How small can Bi⁶⁶⁺ be?

Bi⁶⁶⁺ (chlorine-like bismuth) has 17 electrons and a fixed nucleus, with H = Σᵢ(−½∇ᵢ² − 83/rᵢ) + W (continuum, nonrelativistic, atomic units), where W sums 1/rᵢⱼ over 136 pairs. What do bounds on energies prove about ⟨Σrᵢ⟩, ⟨Σrᵢ²⟩ and ⟨Σ1/rᵢ²⟩ in an exact ground state, of energy E?

Bounds are rounded outwards (lower ones down, upper ones up), as are the two percentages that pin ⟨Σ1/rᵢ²⟩. The gap and percentages come from the printed numbers.

The Hartree–Fock determinant [Ne] 3s² 3p⁵ ²P° gives E ≤ −15130. So for an observable A and any number t, a lower bound L on H + tA gives, in the ground state, t⟨A⟩ ≥ L − E ≥ L + 15130. Smearing the 17 electrons to Gaussians of width s lowers their repulsion, and their difference from a screening charge (charges q shaped like exp(−r²/a²)) has a positive Coulomb energy. Dropping that square gives Onsager's inequality W ≥ Σᵢu(rᵢ) − D, with u(r) = maxₛ[Σq erf(r/√(a² + s²))/r − 1/(√(2π)s)] and D = ΣΣqq′/√(π(a² + a′²)). That leaves independent electrons, whose lowest levels we add up. At t = 0, (q, a) = (1.9, 0.018), (6.6, 0.053), (8.4, 0.15) gives D ≤ 1360.79 (the unrounded sum of self-energies near 80.0, 328, 188 and cross terms near 253, 119, 393). At a few radii, with one term for each Gaussian and the smeared electron's self-energy last, adding the terms as rounded:

r | best s | u(r) | screened charge 83 − ru
0.01 | 0.012 | 92 + 136 + 63 − 33 = 258 | 80.4
0.02 | 0.015 | 73 + 129 + 63 − 27 = 238 | 78.2
0.05 | 0.025 | 37.2 + 102.0 + 60.2 − 16.0 = 183.4 | 73.8
0.1 | 0.044 | 18.9 + 63.4 + 53.3 − 9.1 = 126.5 | 70.4
0.2 | 0.085 | 9.5 + 32.8 + 37.8 − 4.7 = 75.4 | 67.9
0.5 | 0.24 | 3.79 + 13.15 + 16.59 − 1.66 = 31.87 | 67.1

Lower bounds on the filled levels of −½∇² − 83/r + u are 1s² −3202.76, 2s² −703.22, 2p⁶ −688.67, 3s² −287.37, 3p⁵ −281.53, so E ≥ −13926.37 − 1360.79 ≥ −15288. That gap, 158 or 1.0% of the upper bound's size, gets divided by t, so t can't be small, while a large t distorts the atom.

The virial theorem puts the kinetic energy at T ≤ 15288. Hardy's inequality gives ⟨Σ1/rᵢ²⟩ ≤ 8T ≤ 122304. Filling oscillator shells, 2 × 1.5 + 6 × 2.5 + 9 × 3.5 = 49.5, gives ⟨Σrᵢ²⟩ ≥ 49.5²/2T ≥ 0.080. Filling hydrogenic ones gives ⟨Σ1/rᵢ⟩ ≤ 2√((2/2 + 8/8 + 7/18)T) ≤ 383, so ⟨Σrᵢ⟩ ≥ 17²/383 ≥ 0.75. Adding tA to the one-electron potential, and refitting the screening, gives, around the best t:

A | t | L | ⟨A⟩
Σ1/rᵢ² | −0.015 | −15853 | ≤ 48200
Σ1/rᵢ² | −0.03 | −16509 | ≤ 45967
Σ1/rᵢ² | −0.07 | −19005 | ≤ 55358
Σ1/rᵢ² | 0.015 | −14791 | ≥ 22600
Σ1/rᵢ² | 0.03 | −14352 | ≥ 25933
Σ1/rᵢ² | 0.07 | −13386 | ≥ 24914
Σrᵢ | 500 | −14450 | ≥ 1.36
Σrᵢ | 1000 | −13738 | ≥ 1.39
Σrᵢ | 2000 | −12402 | ≥ 1.36
Σrᵢ² | 1500 | −14921 | ≥ 0.139
Σrᵢ² | 3000 | −14669 | ≥ 0.153
Σrᵢ² | 7000 | −14085 | ≥ 0.149

With the term 3000r², (q, a) = (1.8, 0.018), (6.7, 0.057), (8.4, 0.11) gives D ≤ 1535.22 and, per electron, the lower bounds 1s² −3189.65, 2s² −671.38, 2p⁶ −661.41, 3d⁷ −206.17, so H + tA ≥ −13133.71 − 1535.22 ≥ −14669. Hence ⟨Σrᵢ²⟩ ≥ (−14669 + 15130)/3000 ≥ 0.153. Compared with t = 0, this filling has 7 more in 3d, with 2 fewer in 3s and 5 fewer in 3p.

With the term 1000r, (q, a) = (1.8, 0.018), (7.1, 0.057), (8, 0.11) gives D ≤ 1561.10 and, per electron, the lower bounds 1s² −3169.47, 2s² −615.34, 2p⁶ −611.61, 3d⁷ −133.92, so H + tA ≥ −12176.72 − 1561.10 ≥ −13738. Hence ⟨Σrᵢ⟩ ≥ (−13738 + 15130)/1000 ≥ 1.39.

The term −0.03/r² lowers the effective l of s states to √(¼ − 0.06) − ½ = −0.064. Then (q, a) = (1.8, 0.016), (6.8, 0.051), (8.4, 0.15) gives D ≤ 1408.47 and, per electron, the lower bounds 1s² −3678.67, 2s² −753.80, 2p⁶ −701.78, 3s² −300.44, 3p⁵ −284.80, so H + tA ≥ −15100.50 − 1408.47 ≥ −16509. Hence ⟨Σ1/rᵢ²⟩ ≤ (−16509 + 15130)/(−0.03) ≤ 45967.

For comparison, per electron in the determinant's (not canonical) orbitals:

subshell | ⟨1/r²⟩ | ⟨r⟩ | ⟨r²⟩
1s | 13628 | 0.0182 | 0.000444
2s | 1565 | 0.0757 | 0.00671
2p | 520 | 0.0639 | 0.00493
3s | 416 | 0.179 | 0.0362
3p | 138 | 0.168 | 0.0327
sum over all 17 | 35028 | 1.77 | 0.280

So ⟨Σ1/rᵢ²⟩, of which 1s supplies 78%, is pinned between 74% and 132% of the determinant's value. The bound on ⟨Σrᵢ⟩ reaches 79% (from T alone, 42%), and that on ⟨Σrᵢ²⟩, of which 3p supplies 58%, reaches 55% (from T alone, 29%). Neither gets an upper bound, since for t < 0 the energy is unbounded below.